A ring of 14 squares around 1/6 of a flux quantum

· A B C D
E F G H ·
I ○ J K ·
L M N · ·

A flux f = 1/6 threads the hole ○, and the lettered unit squares are field-free, with Neumann walls. Bound the lowest eigenvalue λ₁ of the continuum magnetic Laplacian.

Bounds, including those on the difference between two levels, are rounded outwards (lower ones down, upper ones up). Gaps and that difference come from the printed bounds.

For an upper bound, let ψ have constant modulus, and let its phase change only across the strips from the hole to the outside: I and M of length 1; AF and JK of length 2. They add like resistors, to Σ1/length = 3, so λ₁ ≤ (π/3)²/(14×3) ≤ 0.0262.

From below, split ψ into its means on the squares and a remainder, which costs at least π². That gives 1/λ₁ ≤ 1/a + 1/π², where a is the lowest level of the squares' graph Laplacian, with the phase π/3 on LM. Less 0.0102, that matrix has these Gaussian pivots:

square | neighbours | diagonal | pivot
A | B F | 1.9898 | 1.990
B | A C G | 2.9898 | 2.487
C | B D H | 2.9898 | 2.588
D | C | 0.9898 | 0.603
E | F I | 1.9898 | 1.990
F | A E G | 2.9898 | 1.857
G | B F H J | 3.9898 | 2.639
H | C G K | 2.9898 | 1.665
I | E L | 1.9898 | 1.282
J | G K N | 2.9898 | 2.427
K | H J | 1.9898 | 0.655
L | I M | 1.9898 | 1.152
M | L N | 1.9898 | 1.122
N | J M | 1.9898 | 0.0014

All 14 are positive, so a > 0.0102 and λ₁ ≥ 0.0101. On Crouzeix–Raviart triangles of diameter h:

h | edges | Liu's bound | linear Ritz | gap/Ritz | time
1 | 95 | 0.0117 | 0.0158 | 26% | 10 ms
1/2 | 358 | 0.0127 | 0.0144 | 12% | 20 ms
1/4 | 1388 | 0.01318 | 0.01383 | 4.7% | 40 ms
1/8 | 5464 | 0.01336 | 0.01362 | 1.9% | 0.2 s

Given Liu's bound on a higher level, Lehmann–Goerisch with quartic elements encloses two.

f | graph bound | given | λ₁ | λ₂ | strips' bound
1/12 | 0.00261 | λ₃ ≥ 0.696 | 0.003436 to 0.003437 | 0.3537 to 0.3538 | π²/1512 ≤ 0.00653
1/6 | 0.0101 | λ₃ ≥ 0.684 | 0.01348 to 0.01349 | 0.3314 to 0.3315 | π²/378 ≤ 0.0262
1/4 | 0.0222 | λ₃ ≥ 0.673 | 0.02926 to 0.02927 | 0.2997 to 0.2999 | π²/168 ≤ 0.0588
1/3 | 0.0370 | λ₃ ≥ 0.666 | 0.04868 to 0.04869 | 0.2654 to 0.2655 | 2π²/189 ≤ 0.105
5/12 | 0.0510 | λ₃ ≥ 0.662 | 0.06707 to 0.06708 | 0.2367 to 0.2368 | 25π²/1512 ≤ 0.164
1/2 | 0.0573 | λ₃ ≥ 0.66 | 0.07539 to 0.07540 | 0.2246 to 0.2248 | π²/42 ≤ 0.235

At f = 1/2 they avoid crossing by 0.149 to 0.150, and the lower quartic state has these probabilities, in percent and uncertified:

   ·  9.0 10.7 12.5 14.0
 3.9  7.1  9.4 10.9    ·
 1.1    ○  7.1  9.1    ·
 0.1  1.1  4.0    ·    ·